He⁺ in a 120° wedge of a ball: Temple and Lehmann bounds

In atomic units, H = −½∇² − 2/r acts in the 3D continuum region r < 5, 0 < φ < 2π/3, with ψ = 0 at r = 5 and ψ = 0 on the flat part of the boundary. The wave function is regular at r = 0. Enclose E, the second level with the angular factor (sin θ)^(3/2) sin(3φ/2). Levels are counted within that sector.

Bounds, including intermediate ones, are rounded outwards (lower ones down, upper ones up). Gaps and percentages come from the printed numbers.

If E < ρ ≤ E₃, the third level, then (H − E)(H − ρ) ≥ 0. That gives Temple's E ≥ ⟨H⟩ − variance/(ρ − ⟨H⟩) whenever ⟨H⟩ < ρ. Removing the wall at r = 5 lowers every level, to the Coulomb level n = 3/2 + 3 = 9/2, so E₃ ≥ −2²/(2·4.5²) ≥ −0.09877. A share 0.34 of the kinetic energy holds −2/r above its level n = 5/2, −0.32/0.34. The other 0.66 sees the empty cavity, whose third level exceeds 2.7, so E₃ ≥ 0.66·2.7 − 0.32/0.34 ≥ 0.8408. The tangent 2/r ≤ (3/2)/r² + 2/3 turns the empty cavity's Bessel order 2 into 1. That function's third positive zero exceeds 10.173, so E₃ ≥ 10.173²/50 − 2/3 ≥ 1.403. Rounding down, take ρ = 1.4.

The angular factor is an eigenfunction of the angular Laplacian with eigenvalue −15/4. Put r = 5x and write the radial function as r^(3/2) f(x). On 0 < x < 1,
  Hf = [−x f″ − 5f′ − 20f]/(50x).
The measure is x⁵ dx, and f needs f(1) = 0. The first three basis functions are
  f₁ = 1 − x,  Hf₁ = −(3/10)/x + 2/5
  f₂ = x − x²,  Hf₂ = −(1/10)/x − 4/25 + (2/5)x
  f₃ = x² − x³,  Hf₃ = −6/25 + (1/50)x + (2/5)x²
i, j | ⟨fᵢ, fⱼ⟩ | ⟨fᵢ, Hfⱼ⟩ | ⟨Hfᵢ, Hfⱼ⟩
1, 1 | 1/168 | −1/2100 | 7/6000
1, 2 | 1/252 | 0 | 271/210000
2, 2 | 1/360 | 1/3150 | 13/8400
1, 3 | 1/360 | 1/5040 | 7/5000
2, 3 | 1/495 | 11/25200 | 277/157500
3, 3 | 1/660 | 13/24750 | 2591/1260000

The 2×2 secular equation 125ε² − 90ε − 24 = 0 has roots −0.20709 and 0.92710 (rounded up), so E ≤ 0.92710. Lehmann's vector, which maximizes the Temple bound, is near
  f = 2f₁ − f₂ = 2 − 3x + x²,
  Hf = −(1/2)/x + 24/25 − (2/5)x,
with ⟨H⟩ = −4/27 ≈ −0.14815 and variance 0.07627. Subtracting 0.07627/1.548 ≈ 0.04927 gives E ≥ −0.1975.
The 3×3 secular equation 8750ε³ − 26250ε² + 5995ε + 2827 = 0 has roots −0.22757, 0.52538 and 2.7023 (rounded up), so E ≤ 0.52538. Lehmann's vector is near
  f = 8f₁ − 21f₂ + 12f₃ = 8 − 29x + 33x² − 12x³,
  Hf = −(3/10)/x + 92/25 − (204/25)x + (24/5)x²,
with ⟨H⟩ = 752/1375 ≈ 0.5469 and variance 0.05049. Subtracting 0.05049/0.8531 ≈ 0.0592 gives E ≥ 0.4877.

More polynomials close the gap, which is given relative to Δ = E₃ − E ≈ 1.17:
functions | Ritz upper | Temple with Ritz's vector | Lehmann lower | gap/Δ | seconds
2 | 1.0 | −3.0 | −0.2 | 1.0 | 0.002
3 | 0.526 | 0.361 | 0.489 | 0.032 | 0.002
4 | 0.50833 | 0.50751 | 0.50758 | 6.4e-4 | 0.003
5 | 0.50824 | 0.50706 | 0.50784 | 3.4e-4 | 0.004
7 | 0.50818053 | 0.50817960 | 0.50818014 | 3.3e-7 | 0.008
9 | 0.508180501667 | 0.508180501500 | 0.508180501597 | 6.0e-11 | 0.01

The lower bound that each floor gives, with three functions (the last is min Hψ/ψ for a polynomial with two nodes):
floor | ρ | Lehmann
free atom | −0.09877 | no bound
shared kinetic energy | 0.8408 | 0.3933
inverse-square tangent | 1.403 | 0.4899
local energy | 1.67 | 0.5027
At ρ = 1.4, raising the lower bound from 0.489 to 0.508180501597 closes 52% of the 3-function gap.

Local-energy bounds on the same level with ∂ψ/∂r = −σψ at r = 5:
σ | lower | upper
0 | 0.0409 | 0.0410
0.2 | 0.0927 | 0.0928
2 | 0.3430 | 0.3431
∞ (ψ = 0) | 0.5081 | 0.5082